Ground-state energy of soft matter in the plane with the soft-core repulsion 1/(1 + (r/1.55)⁸)

Identical classical particles lie in the plane at mean density 1, with the pair energy v(r) = 1/(1 + (r/1.55)⁸). They may coincide. Bound e₀, the infimum of the energy per particle e over all periodic configurations, with any cell and any number of particles in it.

Bounds are rounded outwards (lower ones down, upper ones up). Unless stated otherwise, gaps come from the printed bounds, and shares of the gap are rounded so that they add up.

Poisson summation gives, for any smooth and rapidly falling radial h,
e = [ĥ(0) − h(0)]/2 + ½ Σ n (v − h)(r) + ½ Σ m ĥ(k),
where n is the mean number of partners at distance r, m ≥ 0 is the Bragg intensity at |k| > 0 (1 for each reciprocal vector of a lattice), and transforms use exp(−2πik·x). The first term is Cohn and Kumar's bound if h ≤ v and ĥ ≥ 0. Numerically v̂(0) = 8.383, and v̂ dips to −0.58 at k = 0.50, so h = v isn't allowed. The triangular crystal has its first Bragg shell at 1.075, and putting that at the dip would take (1.075/0.50)² = 4.6 particles per site.

The best trial crystal from a wider scan, and four of its rivals, with each pair on a site costing v(0) = 1. Both v and e use the unrounded r, and e covers all shells, with the tail bounded.
crystal | per site | first three r (n) on other sites | v(r) | e, at most
triangular | 4 | 2.149 (24), 3.722 (24), 4.298 (24) | 0.0682, 0.000903, 0.000286 | 2.33382
triangular | 5 | 2.403 (30), 4.162 (30), 4.806 (30) | 0.0291, 0.000370, 0.000117 | 2.445
square | 4 | 2 (16), 2.828 (16), 4 (16) | 0.115, 0.00807, 0.000508 | 2.494
square | 5 | 2.236 (20), 3.162 (20), 4.472 (20) | 0.0506, 0.00332, 0.000208 | 2.544
triangular | 3 | 1.861 (18), 3.224 (18), 3.722 (18) | 0.188, 0.00285, 0.000903 | 2.728

A certificate of degree 3. With x = 0.25πr² and y = πk²/0.25, the transform takes x, x², x³ times e⁻ˣ to 1 − y, 2 − 4y + y², 6 − 18y + 9y² − y³ times 0.25^(−1) e⁻ʸ. So
h = (0.9999 + 0.2636x + 0.1795x² − 0.03703x³) e⁻ˣ has
ĥ = 0.25^(−1) (1.40032 − 0.31506y − 0.15377y² + 0.03703y³) e⁻ʸ.
Interval arithmetic proves h ≤ v and ĥ ≥ 0. It's nearly tight at r = 0 (v = 1.000, h = 0.9999), r = 2.2 (v = 0.05724, h = 0.05723) and k = 0.53 (ĥ = 0.00010). With ĥ(0) = 5.6013 it gives e₀ ≥ 2.300.

Higher degrees, verified in the same way, with the best of five widths. Gaps are relative to the correlation energy, 1.858, by which the upper bound undercuts the 4.192 of uncorrelated particles. The shells (uncertified) are the first with a weight over 0.001 in the relaxed optimum, the cheapest n, m ≥ 0 that obey Poisson's formula to that degree. No configuration need have them.
degree | x/πr² | r (n) | k (m) | lower bound | gap | seconds (for that width)
3 | 0.25 | 0 (3.13), 2.202 (25.9) | 0.533 (6.27) | 2.3011 | 1.8% | 0.03
7 | 0.25 | 0 (3.15), 2.191 (25), 3.915 (38.9) | 0.528 (6.03), 0.943 (9.36) | 2.32535 | 0.46% | 0.07
15 | 0.25 | 0 (3.16), 2.191 (24.9), 3.786 (24) | 0.527 (6), 0.912 (5.85) | 2.32824 | 0.30% | 0.1
27 | 0.12 | 0 (3.16), 2.191 (24.9), 3.794 (24.9) | 0.527 (6), 0.913 (6) | 2.32852 | 0.29% | 0.2
41 | 0.12 | 0 (3.16), 2.191 (24.9), 3.794 (24.9) | 0.527 (6), 0.913 (6) | 2.32853 | 0.28% | 0.4
So 2.32853 ≤ e₀ ≤ 2.33382.

The gap, from unrounded values, shell by shell in the best trial state:
shell | n or m | share of gap
r = 0 | 3 | under 0.1%
r = 2.149 | 24 | 63.6%
r = 3.722 | 24 | 1.7%
k = 0.537 | 6 | 31.9%
k = 0.931 | 6 | 0.8%
k = 1.075 | 6 | 0.5%
Farther shells supply 1.5%.

The last h also proves e₀ ≥ 2.82853ρ − 0.5 at every density ρ. If no two particles are closer than r₀, h ≤ v is only needed beyond it, and degree 41 gives e ≥ 2.33069 for r₀ = 0.05 and e ≥ 2.33727 for r₀ = 0.1. So no configuration that keeps all particles 0.1 apart can reach e₀.